Bounds on the lowest ²Σu⁺ level of three electrons on two charges 3/2 at R = 1.5 bohr

Three electrons move in the continuum around fixed point charges: X(1) and X(2) are a distance R apart, where R = 1.5. In atomic units Ĥ = h₁ + h₂ + h₃ + 1/r₁₂ + 1/r₁₃ + 1/r₂₃, with h = −∇²/2 − (3/2)/r_X(1) − (3/2)/r_X(2). Energies omit the Coulomb energy among the centres, (9/4)/1.5 = 1.5. The point group is D∞h, of whose rotations about the z axis only multiples of 45° are used to sort the states. In the sector ²Σu⁺ (transforming like z), the levels are E₀ ≤ E₁ ≤ …, with each multiplet counted once. Enclose E₀.

Bounds are rounded outwards (lower ones and ρ down, upper ones up). Percentage gaps come from the printed numbers.

The states of h below −0.219 are counted by the eigenvalues above 1 of its Birman–Schwinger kernel. Expanding that in 1300 Sturmians, with a bound on the rest, shows that eigenvalue number 31 is at most 0.943, so there are only 30: 6×σg + 4×σu + 4×πu + 2×πg + 2×δg + δu + φu. Gaussian orbitals |i⟩ approximate those, and 2×σg + πg + σu + πu more allow for correlation. Bounds on their residuals prove h ≥ Σ eᵢ|i⟩⟨i| − 0.219(1 − P), where P projects on all 37. These are the main ones used below, with their radius about the centre of charge and their e:

orbital | √⟨r²⟩ | e
1σg | 1.10 | −2.3500
1σu | 1.47 | −1.5348
1πu | 2.21 | −0.9397
2σg | 3.08 | −0.7851
2σu | 3.9 | −0.5760
1πg | 3.7 | −0.5120
1δg | 4.0 | −0.4740
3σu | 7.5 | −0.3089
4σu | 6.2 | −0.2861
1δu | 6.3 | −0.2812
1φu | 6.5 | −0.2761

Without repulsion a configuration has its bare energy, the sum of its e. Bazley's projection restores part of the repulsion: by Cauchy–Schwarz, 1/r₁₂ is at least the operator that is (Q r₁₂ Q)⁻¹ on a set Q of orbital pairs and 0 elsewhere. One use of it is to split Ĥ into pairs, as half the sum of hᵢ + hⱼ + 2/rᵢⱼ. Each term is then above −2.848 (³Σu⁺) as a triplet and −3.216 (¹Σg⁺) as a singlet. That gives (3/4)(−2.848 − 3.216) ≥ −4.548 for doublets, which have on average 3/2 pairs of each kind. With the three projected repulsions kept together, a state with an electron outside P is only known to lie above the other two electrons' bound plus that electron's −0.219. That is a ceiling on the bounds, at −3.899 − 0.219 = −4.118 for doublets. With all pairs in Q, the sectors with the lowest bounds are:

sector | lowest configuration | bare | configurations | E₀ ≥
²Σu⁺ | (1σg)² 1σu | −2.3500 − 2.3500 − 1.5348 = −6.2348 | 949 | −4.260
²Πu | (1σg)² 1πu | −2.3500 − 2.3500 − 0.9397 = −5.6397 | 1438 | ceiling
²Σg⁺ | (1σg)² 2σg | −2.3500 − 2.3500 − 0.7851 = −5.4851 | 984 | ceiling
²Πg | (1σg)² 1πg | −2.3500 − 2.3500 − 0.5120 = −5.2120 | 1378 | ceiling
²Δg | (1σg)² 1δg | −2.3500 − 2.3500 − 0.4740 = −5.1740 | 1068 | ceiling
²Δu | (1σg)² 1δu | −2.3500 − 2.3500 − 0.2812 = −4.9812 | 1013 | ceiling
²Φu | (1σg)² 1φu | −2.3500 − 2.3500 − 0.2761 = −4.9761 | 726 | ceiling
²Σg⁻ | 1σg (1πu)² | −2.3500 − 0.9397 − 0.9397 = −4.2294 | 616 | ceiling
²Φg | 1σg 1σu 1φu | −2.3500 − 1.5348 − 0.2761 = −4.1609 | 676 | ceiling

The next bare energies in ²Σu⁺ are (1σg)² 2σu at −5.2760, (1σg)² 3σu at −5.0089 and (1σg)² 4σu at −4.9861. With Q limited to pairs of the lowest orbitals (17 s in all), the ceiling and the first two levels' bounds are:

orbitals | ²Σu⁺ ceiling | E₀ ≥ | E₁ ≥
2 | −4.190 | −4.547 | −4.368
4 | −4.185 | −4.542 | −4.363
5 | −4.171 | −4.528 | −4.352
7 | −4.169 | −4.350 | −4.259
13 | −4.167 | −4.345 | −4.257
17 | −4.162 | −4.339 | ceiling
30 | −4.160 | −4.336 | ceiling
33 | −4.154 | −4.309 | ceiling
37 | −4.118 | −4.260 | ceiling

For a normalized ψ of K symmetrized correlated Gaussians, λ = ⟨Ĥ⟩ is an upper bound and r = (Ĥ − λ)ψ is the residual. If λ < ρ ≤ E₁, then (Ĥ − E₀)(Ĥ − ρ) ≥ 0, which gives Temple's E₀ ≥ λ − ‖r‖²/(ρ − λ). Even with half its kinetic energy, h is certified to stay above −3.5. So with T the electrons' kinetic energy and any s > 0, Ĥ + c ≥ (T + s)/2 for c = 10.5 + s/2. Dividing the product by Ĥ + c discounts the residual's short wavelengths, and gives the weighted bound E₀ ≥ λ − μ(ρ + c)/(ρ − λ) for a certified μ ≥ 2⟨r|(T + s)⁻¹|r⟩. Both norms are rounded up far enough to cover the rounding of λ.

²Σu⁺ has ρ = −4.118, s = 2 and c = 11.5:

K | λ | ‖r‖² | μ | Temple's bound | weighted bound | seconds
4 | −4.118 | 3.32 | 0.136 | no bound | no bound | 0.4
8 | −4.163 | 2.45 | 0.0625 | −58.7 | −14.416 | 0.9
16 | −4.187 | 1.55 | 0.0239 | −26.7 | −6.744 | 2.0
32 | −4.195 | 0.859 | 0.00687 | −15.4 | −4.854 | 5.9
64 | −4.198 | 0.493 | 0.00172 | −10.37 | −4.357 | 19
128 | −4.1987 | 0.241 | 0.000338 | −7.19 | −4.2297 | 68
256 | −4.19888 | 0.139 | 6.99×10⁻⁵ | −5.92 | −4.20526 | 270

In the last row ρ − λ = 0.08088, so the weighted bound subtracts 6.99×10⁻⁵·7.382/0.08088 ≤ 0.00638.

Here are the lower bounds together. In brackets is each one's gap to the best upper bound, relative to the ionization energy (the ion's ground energy, from a separate trial function, less this level's upper bound: −3.865 + 4.198 = 0.333 for ²Σu⁺).

method | ²Σu⁺
bare | −6.2348 (611%)
pairs | −4.548 (105%)
Bazley, 37 orbitals | −4.260 (18%)
Temple | −5.92 (517%)
weighted | −4.20526 (1.9%)
E₀ ∈ | [−4.20526, −4.19888]

The lowest doublet is ²Σu⁺, as the same methods give at least −4.118 in every other sector. The last trial functions have these means, which are not bounds (Σ runs over the electrons or their pairs, and equivalent centres are averaged):

state | kinetic energy | r₁₂ | Σ1/rᵢⱼ | Σ1/r_X(1)
²Σu⁺ | 2.929 | 2.25 | 1.741 | 2.957